Sharing the kinetic energy among the terms of the potential −4/r − 1/√r

In the continuum in three dimensions, H = −∇² + V(r) (ħ = 1, mass ½), with V(r) = −4/r − 1/√r. Bound the lowest level E for ℓ = 1, ℓ = 3 and ℓ = 5 by splitting H into two one-term problems. Errors, in brackets, are relative to the binding energy.

Bounds are rounded outwards (lower ones down, upper ones up), and the scaled levels ε are rounded down. Errors come from the printed numbers.

Give each term a share x of T = −∇². The lowest level of a sum is at least the sum of the lowest levels, which by scaling are 16ε/x for −4/r and ε/x^(1/3) for −1/√r. Each ε is the level for coefficients of unit size. It depends on λ, where the centrifugal term is (λ² − ¼)/r². For −1/r, ε = −1/(1 + 2λ)². Validated node counts bound ε from below in the other cases. The best shares make ⟨T⟩ equal in the pieces' own ground states. Next, λ²/r² can have its own shares y, so that a piece's kinetic part is proportional to x(−d²/dr² − 1/(4r²)) + yλ²/r², and its own λ is λ√(y/x). The best y make the pieces agree on ⟨1/r²⟩ too. Moments are uncertified, as is a piece's slack, which is its energy in the true state minus its lowest level. Errors are measured from the middle of the true level's interval.

For ℓ = 1, λ = 1.5, and the true level has −1.712945 < E < −1.712944, ⟨T⟩ ≈ 1.34 and ⟨1/r²⟩ ≈ 0.444. With ε = −0.0625 and −0.286611, equal shares give −2.000 − 0.361, or E ≥ −2.37 (38%), and ⟨T⟩ ≈ 4.00 and 0.241. Shares 0.862 and 0.138 give −1.16009 − 0.55463, or E ≥ −1.7148 (0.11%), with ⟨T⟩ ≈ 1.35 and 1.34, and ⟨1/r²⟩ ≈ 0.449 and 0.421. With both kinds of share:
term | x | y | own λ | ε | level | ⟨1/r²⟩
−4/r | 0.82 | 0.877 | 1.5513 | −0.0594155 | −1.159327 | 0.444
−1/√r | 0.18 | 0.123 | 1.2400 | −0.312721 | −0.553859 | 0.444
This sums to E ≥ −1.71319 (0.014%), so y removes 87% of the error. The radial function r exp(−½r/b) has ⟨H⟩ ≈ 0.25/b² − 1/b − 0.48465535/√b. At b = 0.431 that is 1.345815 − 2.320186 − 0.738235, so E ≤ −1.71260 (0.020%).

For ℓ = 3, λ = 3.5, and the true level has −0.6245352 < E < −0.6245351, ⟨T⟩ ≈ 0.426 and ⟨1/r²⟩ ≈ 0.0302. With ε = −0.015625 and −0.184006, equal shares give −0.5000 − 0.2318, or E ≥ −0.732 (17%), and ⟨T⟩ ≈ 1.00 and 0.155. Shares 0.766 and 0.234 give −0.326371 − 0.298602, or E ≥ −0.62498 (0.071%), with ⟨T⟩ ≈ 0.426 and 0.425, and ⟨1/r²⟩ ≈ 0.0304 and 0.0295. With both kinds of share:
term | x | y | own λ | ε | level | ⟨1/r²⟩
−4/r | 0.7 | 0.777 | 3.6875 | −0.0142573 | −0.3258811 | 0.0301
−1/√r | 0.3 | 0.223 | 3.0176 | −0.199947 | −0.2986811 | 0.0303
This sums to E ≥ −0.624563 (0.0045%), so y removes 94% of the error. The radial function r³ exp(−½(r/b)^1.1) has ⟨H⟩ ≈ 0.43923843/b² − 0.6623989/b − 0.4011694/√b. At b = 1.02 that is 0.4221823 − 0.6494107 − 0.3972169, so E ≤ −0.624445 (0.014%).

For ℓ = 5, λ = 5.5, and the true level has −0.36961253 < E < −0.36961252, ⟨T⟩ ≈ 0.230 and ⟨1/r²⟩ ≈ 0.00692. With ε = −1/144 and −0.141309, equal shares give −0.2222 − 0.1780, or E ≥ −0.401 (8.5%), and ⟨T⟩ ≈ 0.444 and 0.119. Shares 0.695 and 0.305 give −0.159872 − 0.209928, or E ≥ −0.36980 (0.051%), with ⟨T⟩ ≈ 0.230 and 0.229, and ⟨1/r²⟩ ≈ 0.00697 and 0.00682. With both kinds of share:
term | x | y | own λ | ε | level | ⟨1/r²⟩
−4/r | 0.61 | 0.704 | 5.9086 | −0.00608716 | −0.15966321 | 0.00691
−1/√r | 0.39 | 0.296 | 4.7916 | −0.153397 | −0.20995618 | 0.00693
This sums to E ≥ −0.3696194 (0.0019%), so y removes 96% of the error. The radial function r⁵ exp(−½(r/b)^1.1) has ⟨H⟩ ≈ 0.4709527/b² − 0.457341/b − 0.334936/√b. At b = 1.43 that is 0.2303060 − 0.3198189 − 0.2800876, so E ≤ −0.369600 (0.0034%).